Weighted Anderson clusters for the spin-3/2 Heisenberg ladder with unequal diagonals

Each cell n ∈ ℤ has spins aₙ and bₙ of length 3/2 (ħ = 1), and

H = Σₙ [aₙ·aₙ₊₁ + bₙ·bₙ₊₁ + 2 aₙ·bₙ + 0.75 aₙ·bₙ₊₁ + 0.25 bₙ·aₙ₊₁].

Bound the ground-state energy per cell, e, by sharing each coupling among its copies in a finite cluster, equally and then optimally.

Gaps come from the printed, rounded bounds.

If the translates of K add up to H, then e is at least K's lowest level. All bounds are verified and rounded outwards. On the consecutive sites a₁, b₁, a₂, b₂ (written a₁…b₂), equal shares give

K = a₁·a₂ + b₁·b₂ + a₁·b₁ + a₂·b₂ + (3/4) a₁·b₂ + (1/4) b₁·a₂.

For total spin 0, with a₁ + b₁ of length 0, 1, 2 or 3, the matrix is [[−15/2, −5√3/4, 0, 0], [−5√3/4, −7, −2√15/5, 0], [0, −2√15/5, −6, −3√35/20], [0, 0, −3√35/20, −9/2]]. The lowest sectors of K begin at −9.75 for total spin 0 (4 multiplets), −8.75 for 1 (9), −6.75 for 2 (11) and −3.75 for 3 (10). So e ≥ −9.75.

On a₁…a₃, equal shares give

K = (1/2) (a₁·a₂ + a₂·a₃) + b₁·b₂ + a₁·b₁ + a₂·b₂ + (3/4) a₁·b₂ + (1/8) (b₁·a₂ + b₂·a₃).

The lowest sectors of K begin at −8.813 for total spin ½ (20 multiplets), −9.241 for 3/2 (34), −7.924 for 5/2 (36) and −5.991 for 7/2 (30). So e ≥ −9.241.

The lowest multiplet has ⟨a₁·a₂⟩ = −2.32 and ⟨a₂·a₃⟩ = −2.42; ⟨a₁·b₁⟩ = −3.11 and ⟨a₂·b₂⟩ = −3.05; ⟨b₁·a₂⟩ = 2.07 and ⟨b₂·a₃⟩ = 1.76. To first order, moving part of a positive coupling to a copy with a higher mean raises the level. Optimizing and rounding gives

K = 0.86 a₁·a₂ + 0.14 a₂·a₃ + b₁·b₂ + 0.5 a₁·b₁ + 1.5 a₂·b₂ + 0.75 a₁·b₂ + 1.08 b₁·a₂ − 0.83 b₂·a₃.

The lowest sectors of K begin at −8.922 for total spin ½, −9.0423 for 3/2, −8.925 for 5/2 and −8.121 for 7/2. So e ≥ −9.043. This cluster's −9.042 in the table below uses the shares before rounding.

Matrix-product states of bond dimension χ give e ≤ −8.029 (χ = 2), −8.705 (χ = 4), −8.750 (χ = 8), −8.782 (χ = 16), −8.787 (χ = 32) and −8.788 (χ = 48). For 6 of the 7 clusters tried, picked by their results, the table has the lower bound with equal shares, that level's total spin, and the bound with optimized shares. A gap is the distance to −8.788 as a fraction of |e| ≈ 8.788.

cluster | spins | states | equal shares | total spin | gap | optimized | gap | time
a₁…b₂ | 4 | 256 | −9.75 | 0 | 11% | −9.75 | 11% | 0.01 s
a₁…a₃ | 5 | 1024 | −9.241 | 3/2 | 5.2% | −9.042 | 2.9% | 0.05 s
a₁…b₃ | 6 | 4096 | −9.271 | 0 | 5.5% | −9.024 | 2.7% | 0.5 s
b₁…a₄ | 6 | 4096 | −9.238 | 2 | 5.1% | −8.932 | 1.6% | 0.2 s
a₁…a₄ | 7 | 16384 | −9.057 | 3/2 | 3.1% | −8.911 | 1.4% | 1 s
b₁…b₄ | 7 | 16384 | −9.057 | 3/2 | 3.1% | −8.911 | 1.4% | 1 s

So −8.911 ≤ e ≤ −8.788. The lower bound comes from the row a₁…a₄, by a separate certificate that is not printed. Optimized, a₁…a₃ already beats the −9.057 of seven spins with equal shares. On b₁…a₄ optimizing gains 0.306. With the rest kept equal, reweighting aₙ·aₙ₊₁ and bₙ·bₙ₊₁ alone recovers 99.8% of the unrounded gain; aₙ·bₙ alone, under 0.1%; bₙ·aₙ₊₁ alone, 15% (separate gains need not add up).

On b₁…b₄, the rounded shares below, listed from left to right, prove e ≥ −8.912. This cluster's −8.911 in the table above uses the shares before rounding. At the optimum, some state of the lowest level gives all copies of a term one mean. The means are uncertified.

term | copies' means at equal shares | new shares | common mean at the optimum | trial state
aₙ·aₙ₊₁ | −2.49, −2.22 | 0.51, 0.49 | −2.246 | −2.072
bₙ·bₙ₊₁ | −2.45, −2.04, −2.46 | 0.32, 0.51, 0.17 | −2.245 | −2.072
aₙ·bₙ | −3.12, −2.97, −3.34 | 0.85, 1, 0.15 | −3.191 | −3.220
aₙ·bₙ₊₁ | 1.88, 1.87 | 0.57, 0.18 | 1.962 | 1.772
bₙ·aₙ₊₁ | 1.92, 1.95, 2.07 | 0.05, −0.03, 0.23 | 1.960 | 1.870

With coupling J on bₙ·aₙ₊₁, the cluster a₁…a₃ has these rounded best shares. The upper bounds use χ ≤ 16.

J | equal-share bound | shares of aₙ·aₙ₊₁ | aₙ·bₙ | bₙ·aₙ₊₁ | e ≥ | e ≤
0.125 | −9.484 | 0.86, 0.14 | 0.5, 1.5 | 1.08, −0.955 | −9.303 | −9.018
0.375 | −9.006 | 0.86, 0.14 | 0.5, 1.5 | 1.08, −0.705 | −8.788 | −8.553
0.5 | −8.781 | 0.86, 0.14 | 0.5, 1.5 | 1.08, −0.58 | −8.540 | −8.334
0.75 | −8.381 | 0.88, 0.12 | 0.5, 1.5 | 1.1, −0.35 | −8.083 | −7.937